Ground-state bootstrap of three coupled Kerr oscillators

Bosonic modes a, b and c have, with no cut-off on the number of quanta,
  H = a†²a² + 2a†a + b†²b² + 2b†b + c†²c² + 2c†c + 0.25(a†b† + ab) + 0.25(b†c† + bc) + 0.25(a†c† + ac).
Bound its lowest eigenvalue E₀ on both sides.

Bounds, including derived ones, are rounded outwards (lower ones down, upper ones up). Widths come from the printed numbers.

Means are taken in a ground state, averaged over (a, b, c) → (−a, −b, −c), (b, c) → (c, b), (a, b) → (b, a) and complex conjugation, so they are real. The equations of motion are
  [a, H] = 2a†a² + 2a + 0.25b† + 0.25c†
  [b, H] = 2b†b² + 0.25a† + 2b + 0.25c†
  [c, H] = 2c†c² + 0.25a† + 0.25b† + 2c
Stationarity, ⟨[O, H]⟩ = 0, gives
  O = a²: 4⟨a†a³⟩ + 6⟨a²⟩ + 0.5⟨b†a⟩ + 0.5⟨c†a⟩ = 0
  O = ab: 2⟨a†a²b⟩ + 2⟨b†ab²⟩ + 0.25⟨a†a⟩ + 4⟨ab⟩ + 0.25⟨c†a⟩ + 0.25⟨b†b⟩ + 0.25⟨c†b⟩ + 0.25 = 0
  O = bc: 2⟨b†b²c⟩ + 2⟨c†bc²⟩ + 0.25⟨b†a⟩ + 0.25⟨c†a⟩ + 0.25⟨b†b⟩ + 4⟨bc⟩ + 0.25⟨c†c⟩ + 0.25 = 0
  O = ac: 2⟨a†a²c⟩ + 2⟨c†ac²⟩ + 0.25⟨a†a⟩ + 0.25⟨b†a⟩ + 4⟨ac⟩ + 0.25⟨c†b⟩ + 0.25⟨c†c⟩ + 0.25 = 0
No operator lowers the ground energy, so ⟨O†[H, O]⟩ ≥ 0:
  O = a: −2⟨a†²a²⟩ − 2⟨a†a⟩ − 0.25⟨ab⟩ − 0.25⟨ac⟩ ≥ 0
  O = a†: 2⟨a†²a²⟩ + 6⟨a†a⟩ + 0.25⟨ab⟩ + 0.25⟨ac⟩ + 2 ≥ 0
  O = a†a: −0.25⟨ab⟩ − 0.25⟨ac⟩ ≥ 0
  O = a†b: 2⟨a†²b†a²b⟩ − 2⟨a†b†²ab²⟩ − 0.25⟨a†a²b⟩ + 4⟨a†b†ab⟩ − 0.25⟨a†abc⟩ + 0.25⟨b†ab²⟩ + 0.25⟨b†abc⟩ − 2⟨b†²b²⟩ − 0.5⟨ab⟩ − 0.25⟨bc⟩ ≥ 0

For a short certificate, H equals −0.048 + Σ v†Gv, where the positive pivots of G's Gaussian elimination show that it is a sum of squares:
  v = (c², b², a², 1), G = [1, 0, 0, 0.00068; 0, 1, 0, 0.00068; 0, 0, 1, 0.00068; 0.00068, 0.00068, 0.00068, 0.00045], pivots ≈ 1.0, 1.0, 1.0, 4.5×10⁻⁴
    v†Gv = a†²a² + b†²b² + c†²c² + 0.00068(a†² + a²) + 0.00068(b†² + b²) + 0.00068(c†² + c²) + 0.00045
  v = (c, b, a, c†, b†, a†), G = [1.98415, −0.0079, −0.0079, −0.00068, 0.125, 0.125; −0.0079, 1.98415, −0.0079, 0.125, −0.00068, 0.125; −0.0079, −0.0079, 1.98415, 0.125, 0.125, −0.00068; −0.00068, 0.125, 0.125, 0.01585, 0.0079, 0.0079; 0.125, −0.00068, 0.125, 0.0079, 0.01585, 0.0079; 0.125, 0.125, −0.00068, 0.0079, 0.0079, 0.01585], pivots ≈ 2.0, 2.0, 2.0, 3.7×10⁻⁵, 3.0×10⁻⁵, 2.7×10⁻⁵
    v†Gv = −0.00068(a†² + a²) + 2a†a + 0.25(a†b† + ab) + 0.25(a†c† + ac) − 0.00068(b†² + b²) + 2b†b + 0.25(b†c† + bc) − 0.00068(c†² + c²) + 2c†c + 0.04755
So E₀ ≥ −0.048.

By themselves, squares O†O with O above degree 2 add nothing, since their leading terms can't cancel. They count in the rows that impose both ⟨O†O⟩ ≥ 0 and ⟨O†[H, O]⟩ ≥ 0. The table has the least and greatest ⟨H⟩ that the constraints allow, for all O up to a degree, from exactly checked semidefinite duals. The width between them is relative to 0.0472, the best upper bound's gain over the best coherent state, whose energy is about 0.

constraints | free moments | lower | upper | width | seconds
squares only | 20 | −0.04731 | none | — | 0.08
both, degree 2 | 33 | −0.04727 | −0.04681 | 0.0097 | 0.2
both, degree 3 | 105 | −0.0471584110 | −0.0471584073 | 7.8×10⁻⁸ | 4

A trial state with 18 oscillator states a mode gives E₀ ≤ −0.0471584104.

With ⟨H⟩ at most the trial state's energy, the constraints bound other means, beside uncertified values.

mean of | certified at degree 3 | an optimum with squares only
a†a | [0.007920, 0.007922] | 0.0080
a†²a² | [0.0000671, 0.0000687] | 0 within 10⁻⁴
a†² + a² | [−0.001329, −0.001326] | −0.0017
a†b + b†a | [0.008025, 0.008027] | 0.0082
a†b† + ab | [−0.12652, −0.12651] | −0.13
a†b†ab | [0.004034, 0.004035] | 0.0041

The vacuum gives E₀ ≤ 0. On the Fock states |0, 0, 0⟩, |0, 1, 1⟩, |1, 0, 1⟩, |1, 1, 0⟩,
  H = [0, 0.25, 0.25, 0.25; 0.25, 4, 0, 0; 0.25, 0, 4, 0; 0.25, 0, 0, 4],
and the vector (1, −0.06, −0.06, −0.06) gives E₀ ≤ −0.04629. The ratio ⟨a†²a²⟩/⟨a†a⟩² is in [1.069, 1.096], so the quanta are bunched. The covariance of a†a and b†b is positive, in [0.003971, 0.003973].